Keeping one direction of a positive remainder for a quadratic-plus-quartic potential in two dimensions

(a) A particle in two dimensions has H = −∇² + V with V = r⁴/2 + 4r² (ħ²/2m = 1). E₀ is its lowest energy with angular momentum ℓ = 3. Compare V with a solvable potential, then improve that bound by the Cauchy–Schwarz inequality.
(b) As in (a), with V = r⁴/2 + 9r².

Bounds are rounded outwards (lower ones down, upper ones up). Percentages come from the rounded numbers as printed.

(a) Writing ψ = r³e^(3iθ)f(r) makes f a radial function in 8 dimensions, with ∇²f = f″ + 7f′/r and weight r⁷.

With the harmonic potential V₀ = 144r²/25, H₀ has levels eₙ = (12/5)(4n + 8). It has φ = e^(−6r²/5) at energy e₀ = 96/5 and a gap Δ = 48/5 above it. The remainder P = V − V₀ + 31/20 is nonnegative,
  V − V₀ + 31/20 = r⁴/2 − 44r²/25 + 31/20 = (1/2)(r² − 44/25)² + 3/2500 ≥ 0
and dropping it gives E₀ ≥ 96/5 − 31/20 = 353/20.

Keep instead P ≥ |Pφ⟩⟨Pφ|/⟨P⟩ and H₀ ≥ e₀ + Δ(1 − |φ⟩⟨φ|). Their sum exceeds e₀ by at least the lower eigenvalue δ of a 2 × 2 matrix on the span of φ and Pφ, with trace Δ + ⟨P²⟩/⟨P⟩ and determinant Δ⟨P⟩. Averaging over the normalized φ², ⟨rⁿ⁺²⟩/⟨rⁿ⟩ = 5(n + 8)/24, so ⟨r²⟩ = 5/3, ⟨r⁴⟩ = 125/36, ⟨r⁶⟩ = 625/72 and ⟨r⁸⟩ = 21875/864. Then
  ⟨P⟩ = ⟨r⁴/2 − 44r²/25 + 31/20⟩ = 125/72 − 44/15 + 31/20 = 127/360
  ⟨P²⟩ = ⟨r⁸/4 − 44r⁶/25 + 11619r⁴/2500 − 682r²/125 + 961/400⟩ = 21875/3456 − 275/18 + 1291/80 − 682/75 + 961/400 = 43067/86400
  trace = 48/5 + (43067/86400)/(127/360) = 67135/6096 and determinant = 254/75
so E₀ ≥ 353/20 + δ = 353/20 + 67135/12192 − √((67135/12192)² − 254/75) > 17.9666. From above, φ itself gives E₀ ≤ 353/20 + 127/360 = 6481/360 < 18.0028.

Take f = (1 + r²/2)φ with φ = e^(−3r²/2), so that f′/φ = −3r³/2 − 2r. Averaging over the normalized φ², ⟨rⁿ⁺²⟩/⟨rⁿ⟩ = (n + 8)/6, so ⟨r²⟩ = 4/3, ⟨r⁴⟩ = 20/9, ⟨r⁶⟩ = 40/9 and ⟨r⁸⟩ = 280/27. Then
  norm = ⟨r⁴/4 + r² + 1⟩ = 5/9 + 4/3 + 1 = 26/9
  kinetic = ⟨9r⁶/4 + 6r⁴ + 4r²⟩ = 10 + 40/3 + 16/3 = 86/3
  potential = ⟨r⁸/8 + 3r⁶/2 + 9r⁴/2 + 4r²⟩ = 35/27 + 20/3 + 10 + 16/3 = 629/27
and E₀ ≤ (86/3 + 629/27)/(26/9) = 1403/78 < 17.9872.

So 17.9666 ≤ E₀ ≤ 17.9872, a gap of 0.11% of the height above the bottom of the well. Numerically (uncertified) E₀ ≈ 17.98400. On the same scale the lower bounds 17.6500 and 17.9666 miss it by 1.9% and 0.097%, and the upper bounds 18.0028 and 17.9872 by 0.10% and 0.018%. The projection recovers 95% of what dropping P lost.

(b) With the harmonic potential V₀ = 100r²/9, H₀ has levels eₙ = (10/3)(4n + 8). It has φ = e^(−5r²/3) at energy e₀ = 80/3 and a gap Δ = 40/3 above it. The remainder P = V − V₀ + 67/30 is nonnegative,
  V − V₀ + 67/30 = r⁴/2 − 19r²/9 + 67/30 = (1/2)(r² − 19/9)² + 2/405 ≥ 0
and dropping it gives E₀ ≥ 80/3 − 67/30 = 733/30.

Averaging over the normalized φ², ⟨rⁿ⁺²⟩/⟨rⁿ⟩ = 3(n + 8)/20, so ⟨r²⟩ = 6/5, ⟨r⁴⟩ = 9/5, ⟨r⁶⟩ = 81/25 and ⟨r⁸⟩ = 1701/250. Then
  ⟨P⟩ = ⟨r⁴/2 − 19r²/9 + 67/30⟩ = 9/10 − 38/15 + 67/30 = 3/5
  ⟨P²⟩ = ⟨r⁸/4 − 19r⁶/9 + 5419r⁴/810 − 1273r²/135 + 4489/900⟩ = 1701/1000 − 171/25 + 5419/450 − 2546/225 + 4489/900 = 5179/9000
  trace = 40/3 + (5179/9000)/(3/5) = 77179/5400 and determinant = 8
so E₀ ≥ 733/30 + δ = 733/30 + 77179/10800 − √((77179/10800)² − 8) > 25.0168. From above, φ itself gives E₀ ≤ 733/30 + 3/5 = 751/30 < 25.0334.

Take f = (1 + r²/6)φ with φ = e^(−7r²/4), so that f′/φ = −7r³/12 − 19r/6. Averaging over the normalized φ², ⟨rⁿ⁺²⟩/⟨rⁿ⟩ = (n + 8)/7, so ⟨r²⟩ = 8/7, ⟨r⁴⟩ = 80/49, ⟨r⁶⟩ = 960/343 and ⟨r⁸⟩ = 1920/343. Then
  norm = ⟨r⁴/36 + r²/3 + 1⟩ = 20/441 + 8/21 + 1 = 629/441
  kinetic = ⟨49r⁶/144 + 133r⁴/36 + 361r²/36⟩ = 20/21 + 380/63 + 722/63 = 166/9
  potential = ⟨r⁸/72 + 5r⁶/12 + 7r⁴/2 + 9r²⟩ = 80/1029 + 400/343 + 40/7 + 72/7 = 17744/1029
and E₀ ≤ (166/9 + 17744/1029)/(629/441) = 110170/4403 < 25.0216.

So 25.0168 ≤ E₀ ≤ 25.0216, a gap of 0.019% of the height above the bottom of the well. Numerically (uncertified) E₀ ≈ 25.02037. On the same scale the lower bounds 24.4333 and 25.0168 miss it by 2.3% and 0.014%, and the upper bounds 25.0334 and 25.0216 by 0.052% and 0.0049%. The projection recovers 99.4% of what dropping P lost.